Five protons and five neutrons in the 0f7/2 shell with a schematic force: bounds on the lowest I = 1, T = 0 level

Five protons and five neutrons occupy one j = 7/2 orbit, a finite basis of 16 states. In MeV,
H = −3 n₀ − 3 n₁ − 3 n₂ − 3 n₄ − n₅ − 2 n₆ − n₇,
where n_J counts the pairs of angular momentum J = 0, …, 7 (isospin 1 for even J, 0 for odd). Bound E, the lowest of the seven levels with total spin I = 1 and isospin T = 0.

Bounds are rounded outwards (lower ones down, upper ones up), and the certificate's collected terms down. Gaps and percentages come from the printed numbers.

⟨H⟩ depends only on the mean n_J ≥ 0, so minimizing it under any conditions that every state obeys bounds E from below. There are 10·9/2 = 45 pairs, so E ≥ 45·(−3) = −135. Written as a sum over pairs, T² fixes Y = n₀ + n₂ + n₄ + n₆ at T(T + 1)/2 + 3·10·8/8 = 30. Likewise I² fixes X = 2 n₁ + 6 n₂ + 12 n₃ + 20 n₄ + 30 n₅ + 42 n₆ + 56 n₇ at I(I + 1) + 10·8·j(j + 1) = 2 + 1260 = 1262. These sum rules give −111.60, at n₁ = 89/27, n₄ = 30 and n₇ = 316/27.

The square of the rank-k multipole operator (k = 2, …, 7) can't be negative. Recoupled into pairs, it is G_k = 10 + 2 Σ R_k(J) n_J ≥ 0, with R_k(J) = −8(−1)^J{7/2 7/2 J; 7/2 7/2 k} (a 6j symbol). The isovector one (k ≥ 1) is G′_k = 30 + 2 (Σ_(J even) − 3 Σ_(J odd)) R_k(J) n_J ≥ 0. The six holes form pairs too. In a channel of w = 2J + 1 (singlet) or 3(2J + 1) (triplet) states, reordering the operators counts h_J = n_J + w(1 − 2·10/16) ≥ 0 of them, so n₀ ≥ 3/4, n₁ ≥ 3/4, n₂ ≥ 15/4, n₃ ≥ 7/4, n₄ ≥ 27/4, n₅ ≥ 11/4, n₆ ≥ 39/4 and n₇ ≥ 15/4. The SO(5) quasi-spin Casimir gives n₀ = [(10 − v)(12 − v)/4 + t(t + 1)]/8 at seniority v and reduced isospin t. State counting allows (v, t) = (2, 0), (4, 1) and (6, 0), with n₀ = 5/2, 7/4 and 3/4, so n₀ ≤ 5/2.

Of these 22 inequalities the minimum violates nine. Each step imposes the violated one that raises the bound most. Only the closest runners-up are named, and bounds come from the unrounded minima.
1. G′₂ = 30 + (210 n₀ − 510 n₁ + 98 n₂ − 30 n₃ − 70 n₄ + 330 n₅ − 70 n₆ − 294 n₇)/105 is −38.8 there. Imposing G′₂ ≥ 0 gives E ≥ −106.21, at n₁ = 38/63, n₄ = 30, n₅ = 509/91 and n₇ ≈ 8.80. In its place, n₃ ≥ 7/4 would give −107.00, G₅ (which was −17) would give −107.21 and G₆ (which was −12) would give −108.51.
2. Imposing n₃ ≥ 7/4 gives E ≥ −102.36, at n₃ = 7/4, n₄ ≈ 29.10, n₅ ≈ 4.64, n₆ = 79/88 and n₇ ≈ 8.61. In its place, n₆ ≥ 39/4 would give −103.27, G₅ (which was −12) would give −104.51 and G′₁ (which was −28) would give −104.70.
3. Imposing n₆ ≥ 39/4 gives E ≥ −99.69, at n₁ ≈ 3.09, n₃ = 7/4, n₄ = 81/4, n₅ = 40/7, n₆ = 39/4 and n₇ = 40/9. In its place, G₅ (which was −13) would give −100.31.
4. Imposing n₂ ≥ 15/4 gives E ≥ −98.85, at n₁ ≈ 2.67, n₂ = 15/4, n₃ = 7/4, n₄ = 33/2, n₅ = 415/91, n₆ = 39/4 and n₇ ≈ 6.01. In its place, G₅ (which was −6.5) would give −98.86.
5. G₆ = 10 + (858 n₀ − 286 n₁ − 286 n₂ + 442 n₃ − 286 n₄ + 106 n₅ − 22 n₆ + 2 n₇)/429 is −2.8 there. Imposing G₆ ≥ 0 gives E ≥ −98.57, at n₀ ≈ 1.07, n₁ ≈ 2.53, n₂ = 15/4, n₃ = 7/4, n₄ ≈ 15.43, n₅ ≈ 4.03, n₆ = 39/4 and n₇ ≈ 6.69. In its place, n₀ ≥ 3/4 would give −98.66.
6. G₅ = 10 − (6006 n₀ + 286 n₁ − 3146 n₂ + 78 n₃ + 2678 n₄ − 2178 n₅ + 742 n₆ − 98 n₇)/3003 is −1.53 there. Imposing G₅ ≥ 0 gives E ≥ −98.38, at n₀ ≈ 1.07, n₁ ≈ 2.44, n₂ ≈ 4.63, n₃ = 7/4, n₄ ≈ 14.55, n₅ ≈ 3.76, n₆ = 39/4 and n₇ ≈ 7.05.
Now all 22 hold, and n₂ ≥ 15/4 is no longer tight. For a certificate, subtract the conditions with rounded multipliers, collect terms, and give all 45 pairs the lowest coefficient:
H ≥ H − 0.1111 G′₂ − 1.891 h₃ − 0.1446 h₆ − 0.1698 G₆ − 0.1277 G₅ + 0.9111 (Y − 30) − 0.03039 (X − 1262)
≥ 9.4302 − 2.3953 n₀ − 2.3958 n₁ − 2.3956 n₂ − 2.3956 n₃ − 2.3956 n₄ − 2.3955 n₅ − 2.3956 n₆ − 2.3958 n₇
≥ 9.4302 − 45·2.3958 ≥ −98.39. The unrounded certificate, which isn't printed, proves the stronger −98.38.
Leaving out one group at a time, the linear program falls to −101.68 without the hole pairs, to −99.24 without the G′_k, to −98.57 without the odd-rank G_k and to −98.52 without the even-rank G_k, and can spare seniority.

Trial states in this sector bound E from above. One of greatest G₂, with n_J ≈ 1.45, 1.96, 7.71, 2.94, 8.04, 3.36, 12.80, 6.73, gives E ≤ −93.18. The best I = 1, T = 0 vector in 250 determinants (70 ms), with n_J ≈ 1.42, 2.19, 5.56, 2.21, 11.09, 4.56, 11.94, 6.03, gives E ≤ −95.23. The best vector's excess of 3.16 MeV over −98.39 comes from the certificate's terms (multiplier times value in the unrounded state), led by 0.1111·8.85 for G′₂ (31%), 1.891·0.465 for h₃ (28%), 0.1698·3.11 for G₆ (17%), 0.1277·3.38 for G₅ (14%) and 0.1446·2.19 for h₆ (10%).

For O of the form a†a†a† (T1) or a†a†a (T2), the three-body terms of O†O + OO† ≥ 0 cancel, which leaves 37 matrix conditions on the n_J, of size ≤ 8. Step 6 violates twelve, above all T2 at rank 5/2 and isospin 1/2. That one implies 57 n₀ + 9 n₁ + 14 n₂ + 169 n₃ − 35 n₄ + 58 n₅ + 7 n₆ − 56 n₇ ≥ 0, where step 6 has −174, and this cut alone gives −97.93. With all 37, a minimum (uncertified) has n_J ≈ 1.31, 2.81, 5.24, 1.75, 11.37, 4.44, 12.08, 6.00.
conditions | E ≥ | gap | time
sum rules | −111.60 | 357% | <1 ms
linear program | −98.38 | 69% | 2 ms
+ T1 | −98.25 | 66% | 20 ms
+ T2 | −96.80 | 34% | 40 ms
Gaps to the upper bound are shares of the 4.58 MeV of binding below −90.65, the mean energy of all T = 0 states. So −96.80 ≤ E ≤ −95.23 MeV, with the lower bound from the T2 row, whose own certificate isn't printed.

Nearby spins have these numbers of levels, two lower bounds and upper bound.
I | levels | linear program | + T1, T2 | E ≤
1 | 7 | −98.38 | −96.80 | −95.23
2 | 4 | −98.25 | −96.68 | −94.05
3 | 12 | −98.07 | −96.48 | −95.57
4 | 8 | −97.83 | −96.21 | −94.05
5 | 12 | −97.52 | −95.86 | −94.95
6 | 9 | −97.12 | −95.45 | −93.36
7 | 11 | −96.66 | −94.96 | −93.86
8 | 6 | −96.08 | −94.41 | −92.52
The lowest T = 0 level lies at or below −95.57. Run on all 14 possible spins, listed or not, the linear program leaves I ≤ 8 for it, the least bound among the rest being −95.40 at I = 9. Adding T1 and T2 leaves I ≤ 5, the least bound among the rest being −95.45 at I = 6.